Hydrogen in a spherical cavity with a Robin wall: Temple and Lehmann bounds

In atomic units, H = −½∇² − 1/r acts in the 3D continuum region r < 8, with ∂ψ/∂r = −0.25ψ at r = 8. Enclose E, the lowest level with ℓ = 1. Levels are counted within that sector.

Bounds, including intermediate ones, are rounded outwards (lower ones down, upper ones up). Gaps and percentages come from the printed numbers.

If E < ρ ≤ E₂, the second level, then (H − E)(H − ρ) ≥ 0. That gives Temple's E ≥ ⟨H⟩ − variance/(ρ − ⟨H⟩) whenever ⟨H⟩ < ρ. A polynomial with one node whose local energy Hψ/ψ is proved to exceed 0.03 shows that E₂ does too. Take ρ = 0.03.

Put r = 8x and write the radial function as r f(x). On 0 < x < 1,
  Hf = [−x f″ − 4f′ − 16f]/(128x).
The measure is x⁴ dx, and f needs f′(1) = −3f(1). The first three basis functions are
  f₁ = 4 − 3x,  Hf₁ = −(13/32)/x + 3/8
  f₂ = 5x − 4x²,  Hf₂ = −(5/32)/x − 5/16 + ½x
  f₃ = 6x² − 5x³,  Hf₃ = −15/32 − (3/64)x + (5/8)x²
i, j | ⟨fᵢ, fⱼ⟩ | ⟨fᵢ, Hfⱼ⟩ | ⟨Hfᵢ, Hfⱼ⟩
1, 1 | 17/35 | −1/20 | 107/15360
1, 2 | 17/42 | −25/672 | 167/30720
2, 2 | 22/63 | −3/112 | 1/224
1, 3 | 29/84 | −13/448 | 1933/430080
2, 3 | 11/36 | −23/1152 | 49/12288
3, 3 | 3/11 | −37/2688 | 1021/258048

Alone, f₁ has ⟨H⟩ = −7/68 ≈ −0.10294 and variance 0.003745. Subtracting 0.003745/0.1329 ≈ 0.02818 gives E ≥ −0.1312.
The 2×2 secular equation 13056ε² + 800ε − 101 = 0 has roots −0.12377 and 0.062500 (rounded up), so E ≤ −0.12377. Lehmann's vector, which maximizes the Temple bound, is near
  f = 2f₁ − f₂ = 8 − 11x + 4x²,
  Hf = −(21/32)/x + 17/16 − ½x,
with ⟨H⟩ = −393/3392 ≈ −0.1159 and variance 0.002303. Subtracting 0.002303/0.1459 ≈ 0.0158 gives E ≥ −0.1317.
The 3×3 secular equation 159744ε³ − 51584ε² − 7190ε + 275 = 0 has roots −0.12908, 0.031734 and 0.42027 (rounded up), so E ≤ −0.12908. Lehmann's vector is near
  f = 2f₂ − f₃ = 10x − 14x² + 5x³,
  Hf = −(5/16)/x − 5/32 + (67/64)x − (5/8)x²,
with ⟨H⟩ = −3641/39680 ≈ −0.0918 and variance 0.004687. Subtracting 0.004687/0.1218 ≈ 0.0385 gives E ≥ −0.1303.

More polynomials close the gap, which is given relative to Δ = E₂ − E ≈ 0.160:
functions | Ritz upper | Temple with Ritz's vector | Lehmann lower | gap/Δ | seconds
1 | −0.102 | −0.132 | −0.132 | 0.19 | 0.002
2 | −0.1237 | −0.1417 | −0.1308 | 0.044 | 0.002
3 | −0.1290 | −0.1344 | −0.1302 | 0.0075 | 0.003
4 | −0.12978 | −0.13045 | −0.13012 | 0.0021 | 0.005
6 | −0.1298301 | −0.1298321 | −0.1298317 | 1.0e-5 | 0.007
8 | −0.12983015745 | −0.12983015868 | −0.12983015836 | 5.7e-9 | 0.01

At ρ = 0.03, raising the lower bound from −0.1302 to −0.12983015836 closes 31% of the 3-function gap.

The sector's lowest level of H + gr² is concave in g, with slope ⟨r²⟩. Local-energy bounds put it above −0.127383 at g = 0.0001, above −0.132310 at g = −0.0001 and below −0.129830 at g = 0. The two chords give 24.47 ≤ ⟨r²⟩ ≤ 24.80.